The spinless Salpeter equation for two quarks of mass 1.6 GeV in a Coulomb, logarithmic and linear potential

In the continuum in three dimensions (ħ = c = 1, r in GeV⁻¹), H = 2√(p² + 2.56) + V(r), with V = −0.25/r + 0.2 ln r + 0.1r. Bound the lowest level E for ℓ = 0, 1 and 2. Gaps are relative to the kinetic energy, without the rest mass.

Bounds are rounded outwards (lower ones down, upper ones up). Gaps and other percentages come from the printed numbers.

Two local substitutes for the root give lower bounds. One is Herbst's inequality, which in the sector ℓ is |p| ≥ C/r with C = 2Γ(ℓ/2 + 1)²/Γ(ℓ/2 + ½)². It's applied after √(p² + 2.56) ≥ s|p| + 1.6√(1 − s²) for any s in [0, 1]. The other uses that the square root is operator monotone: for any φ(r), 2.56 + p² ≥ M = 2.56 + φ′ + (2ℓ + 2)φ/r − φ², so H ≥ V + 2√M if M ≥ 0. From above, the root lies below each tangent (2.56 + p² + μ²)/(2μ), which gives a Schrödinger operator, and Ritz's method can take it exactly in momentum space. All bounds are proved in interval arithmetic. Brackets show the gap to the best bound on the other side.

For ℓ = 0, where the kinetic energy is about 0.312 (uncertified):
- With C = 2/π and s = 0.41, V + 0.82C/r ≥ 0.3709, with its minimum at r ≈ 0.93, and the mass adds about 2.9187, so E ≥ 3.289 (105%).
- φ = 0.5/r gives M = 0.25/r² + 2.56 and E ≥ 3.144 (152%), tightest at r ≈ 0.66.
- φ = 0.09/r + 0.99r/(1 + r) gives M = 0.0819/r² + 2.56 + 2.7918/(1 + r) − 0.99r/(1 + r)² − 0.9801r²/(1 + r)² and E ≥ 3.593 (8.0%), tightest at r ≈ 1.9.
- φ = 0.0794/r + 1.32r/(1 + r) − 0.796r/(4 + r²) gives M = 0.07309564/r² + 2.56 + 3.750384/(1 + r) − 2.2615952/(4 + r²) − 1.32r/(1 + r)² − 1.7424r²/(1 + r)² + 2.10144r²/((1 + r)(4 + r²)) + 0.958384r²/(4 + r²)² and E ≥ 3.6104 (2.4%), tightest at r ≈ 1.3 and 3.2.
- The best φ solves a Klein–Gordon problem: a validated node count shows 2.56 + p² ≥ max(3.6155 − V, 0)²/4, so E ≥ 3.6155 (0.79%).
- The nonrelativistic tangent μ = 1.6 adds 3.2 to the level of p²/1.6 + V, at most 0.44404, so E ≤ 3.6441 (9.2%).
- The tangent μ = 1.75 adds about 3.21286 to the level of p²/1.75 + V, at most 0.41850, so E ≤ 3.6314 (5.1%).
- The radial function e^(−0.77r) has ⟨V⟩ ≈ 0.10051 and ⟨p²⟩ = 0.5929, so Jensen's inequality would put its kinetic term below 3.55129. Its momentum density, ∝ p²/(p² + 0.5929)⁴, gives about 3.52452, so E ≤ 3.6251 (3.1%).
- Polynomials of 4, 6 and 8 terms times e^(−1.5r) give E ≤ 3.618018, 3.617976 and 3.617966 (1.0 s).
So 3.6155 ≤ E ≤ 3.617966, a gap of 0.79%. The last Ritz step gained 0.41% of that.

For ℓ = 1, where the kinetic energy is about 0.326 (uncertified):
- With C = π/2 and s = 0.4, V + 0.8C/r ≥ 0.8342, with its minimum at r ≈ 2.3, and the mass adds about 2.9328, so E ≥ 3.767 (62%).
- φ = 1.5/r gives M = 2.25/r² + 2.56 and E ≥ 3.742 (69%), tightest at r ≈ 2.2.
- φ = 0.3/r + 0.277r e^(−0.1r) gives M = 0.81/r² + 2.56 + 1.2188e^(−0.1r) − 0.0277r e^(−0.1r) − 0.076729r²e^(−0.2r) and E ≥ 3.9600 (2.5%), tightest at r ≈ 1.9 and 4.8.
- φ = 0.296/r + 0.2733r e^(−0.1r) − 0.87e^(−2r) gives M = 0.800384/r² + 2.56 + 1.2047064e^(−0.1r) − 0.02733r e^(−0.1r) − 0.07469289r²e^(−0.2r) − 2.96496e^(−2r)/r + 1.74e^(−2r) + 0.475542r e^(−2.1r) − 0.7569e^(−4r) and E ≥ 3.9659 (0.72%), tightest at r ≈ 2.1 and 4.3.
- The best φ gives E ≥ 3.96776 (0.15%).
- The nonrelativistic tangent μ = 1.6 adds 3.2 to the level of p²/1.6 + V, at most 0.790494, so E ≤ 3.99050 (7.0%).
- The tangent μ = 1.76 adds about 3.214545 to the level of p²/1.76 + V, at most 0.761028, so E ≤ 3.97558 (2.4%).
- The radial function r e^(−0.77r) has ⟨V⟩ ≈ 0.443292 and ⟨p²⟩ = 0.5929, so Jensen's inequality would put its kinetic term below 3.551282. Its momentum density, ∝ p⁴/(p² + 0.5929)⁶, gives about 3.536377, so E ≤ 3.97967 (3.7%).
- Polynomials of 4, 6 and 8 terms times r e^(−1.5r) give E ≤ 3.9683282, 3.9682341 and 3.9682335 (1.1 s).
So 3.96776 ≤ E ≤ 3.9682335, a gap of 0.15%. The last Ritz step gained 0.13% of that.

For ℓ = 2, where the kinetic energy is about 0.369 (uncertified):
- With C = 8/π and s = 0.43, V + 0.86C/r ≥ 1.1548, with its minimum at r ≈ 3.5, and the mass adds about 2.8891, so E ≥ 4.043 (44%).
- φ = 2.5/r gives M = 6.25/r² + 2.56 and E ≥ 4.032 (47%), tightest at r ≈ 3.4.
- φ = 0.12/r + 1.6r/(5 + r) gives M = 0.5856/r² + 2.56 + 10.816/(5 + r) − 1.6r/(5 + r)² − 2.56r²/(5 + r)² and E ≥ 4.1998 (1.5%), tightest at r ≈ 3.7.
- φ = 0.17/r + 1.32r/(5 + r) + 12.96r/(400 + r²) gives M = 0.8211/r² + 2.56 + 8.7912/(5 + r) − 1.32r/(5 + r)² − 1.7424r²/(5 + r)² + 86.3136/(400 + r²) − 34.2144r²/((5 + r)(400 + r²)) − 193.8816r²/(400 + r²)² and E ≥ 4.2042 (0.36%), tightest at r ≈ 2.6 and 5.3.
- The best φ gives E ≥ 4.20522 (0.080%).
- The nonrelativistic tangent μ = 1.6 adds 3.2 to the level of p²/1.6 + V, at most 1.030955, so E ≤ 4.23096 (7.0%).
- The tangent μ = 1.78 adds about 3.218202 to the level of p²/1.78 + V, at most 0.993560, so E ≤ 4.21177 (1.8%).
- The radial function r² e^(−0.81r) has ⟨V⟩ ≈ 0.642670 and ⟨p²⟩ = 0.6561, so Jensen's inequality would put its kinetic term below 3.586698. Its momentum density, ∝ p⁶/(p² + 0.6561)⁸, gives about 3.574696, so E ≤ 4.21737 (3.3%).
- Polynomials of 4, 6 and 8 terms times r² e^(−1.2r) give E ≤ 4.2056447, 4.2055160 and 4.2055145 (1.1 s).
So 4.20522 ≤ E ≤ 4.2055145, a gap of 0.080%. The last Ritz step gained 0.51% of that.

The step from ℓ = 0 to ℓ = 1 is therefore between 0.3497 and 0.3528 GeV.